He⁺ in an octant of a ball: Temple and Lehmann bounds

In atomic units, H = −½∇² − 2/r acts in the 3D continuum region r < 8, 0 < θ < π/2, 0 < φ < π/2, with ψ = 0 at r = 8 and ψ = 0 on the flat part of the boundary. Enclose E, the lowest level with the angular factor sin²θ cos θ sin 2φ. Levels are counted within that sector.

Bounds, including intermediate ones, are rounded outwards (lower ones down, upper ones up). Gaps and percentages come from the printed numbers.

If E < ρ ≤ E₂, the second level, then (H − E)(H − ρ) ≥ 0. That gives Temple's E ≥ ⟨H⟩ − variance/(ρ − ⟨H⟩) whenever ⟨H⟩ < ρ. Removing the wall at r = 8 lowers every level, to the Coulomb level n = 3 + 2 = 5, so E₂ ≥ −2²/(2·5²) = −0.08000. A share 0.38 of the kinetic energy holds −2/r above its level n = 4, −0.125/0.38. The other 0.62 sees the empty cavity, whose second level exceeds 0.8477, so E₂ ≥ 0.62·0.8477 − 0.125/0.38 ≥ 0.1966. The tangent 2/r ≤ (115/32)/r² + 32/115 turns the empty cavity's Bessel order 7/2 into 9/4. That function's second positive zero exceeds 8.757, so E₂ ≥ 8.757²/128 − 32/115 ≥ 0.3208. Rounding down, take ρ = 0.32.

The angular factor is an eigenfunction of the angular Laplacian with eigenvalue −12. Put r = 8x and write the radial function as r³ f(x). On 0 < x < 1,
  Hf = [−x f″ − 8f′ − 32f]/(128x).
The measure is x⁸ dx, and f needs f(1) = 0. The first three basis functions are
  f₁ = 1 − x,  Hf₁ = −(3/16)/x + 1/4
  f₂ = x − x²,  Hf₂ = −(1/16)/x − 7/64 + (1/4)x
  f₃ = x² − x³,  Hf₃ = −9/64 − (1/64)x + (1/4)x²
i, j | ⟨fᵢ, fⱼ⟩ | ⟨fᵢ, Hfⱼ⟩ | ⟨Hfᵢ, Hfⱼ⟩
1, 1 | 1/495 | 1/5760 | 1/4032
1, 2 | 1/660 | 1/5280 | 743/2580480
2, 2 | 1/858 | 13/63360 | 299/887040
1, 3 | 1/858 | 1/5280 | 431/1351680
2, 3 | 1/1092 | 113/549120 | 763/2027520
3, 3 | 1/1365 | 5/24024 | 3721/8785920

Alone, f₁ has ⟨H⟩ = 11/128 ≈ 0.0859 and variance 0.1154. Subtracting 0.1154/0.2341 ≈ 0.4930 gives E ≥ −0.408.
The 2×2 secular equation 3072ε² − 2240ε − 13 = 0 has roots −0.0057581 and 0.73493 (rounded up), so E ≤ −0.0057581. Lehmann's vector, which maximizes the Temple bound, is near
  f = 5f₁ − 4f₂ = 5 − 9x + 4x²,
  Hf = −(11/16)/x + 27/16 − x,
with ⟨H⟩ = 39/7040 ≈ 0.0055 and variance 0.008905. Subtracting 0.008905/0.3145 ≈ 0.0283 gives E ≥ −0.0228.
The 3×3 secular equation 1572864ε³ − 3461120ε² + 1071616ε + 18109 = 0 has roots −0.016059, 0.39318 and 1.8235 (rounded up), so E ≤ −0.016059. Lehmann's vector is near
  f = 12f₁ − 18f₂ + 7f₃ = 12 − 30x + 25x² − 7x³,
  Hf = −(9/8)/x + 255/64 − (295/64)x + (7/4)x²,
with ⟨H⟩ = −25/2048 ≈ −0.01221 and variance 0.001794. Subtracting 0.001794/0.3322 ≈ 0.00540 gives E ≥ −0.01761.

More polynomials close the gap, which is given relative to Δ = E₂ − E ≈ 0.383:
functions | Ritz upper | Temple with Ritz's vector | Lehmann lower | gap/Δ | seconds
1 | 0.09 | −0.41 | −0.41 | 1.3 | 0.001
2 | −0.005 | −0.070 | −0.022 | 0.044 | 0.002
3 | −0.0160 | −0.0245 | −0.0176 | 0.0042 | 0.003
4 | −0.01677 | −0.01727 | −0.01695 | 4.7e-4 | 0.004
6 | −0.016804644 | −0.016804882 | −0.016804729 | 2.2e-7 | 0.007
8 | −0.0168046498058 | −0.0168046498250 | −0.0168046498124 | 1.7e-11 | 0.009

The lower bound that each floor gives, with three functions (the last is min Hψ/ψ for a polynomial with one node):
floor | ρ | Lehmann
free atom | −0.08 | no bound
shared kinetic energy | 0.1966 | −0.01962
inverse-square tangent | 0.3208 | −0.01756
local energy | 0.366 | −0.01686
At ρ = 0.32, raising the lower bound from −0.0176 to −0.0168046498124 closes 50% of the 3-function gap.

The sector's lowest level of H + g/r is concave in g, with slope ⟨1/r⟩. Local-energy bounds put it above 0.00429 at g = 0.1, above −0.03808 at g = −0.1 and below −0.01680 at g = 0. The two chords give 0.2109 ≤ ⟨1/r⟩ ≤ 0.2128.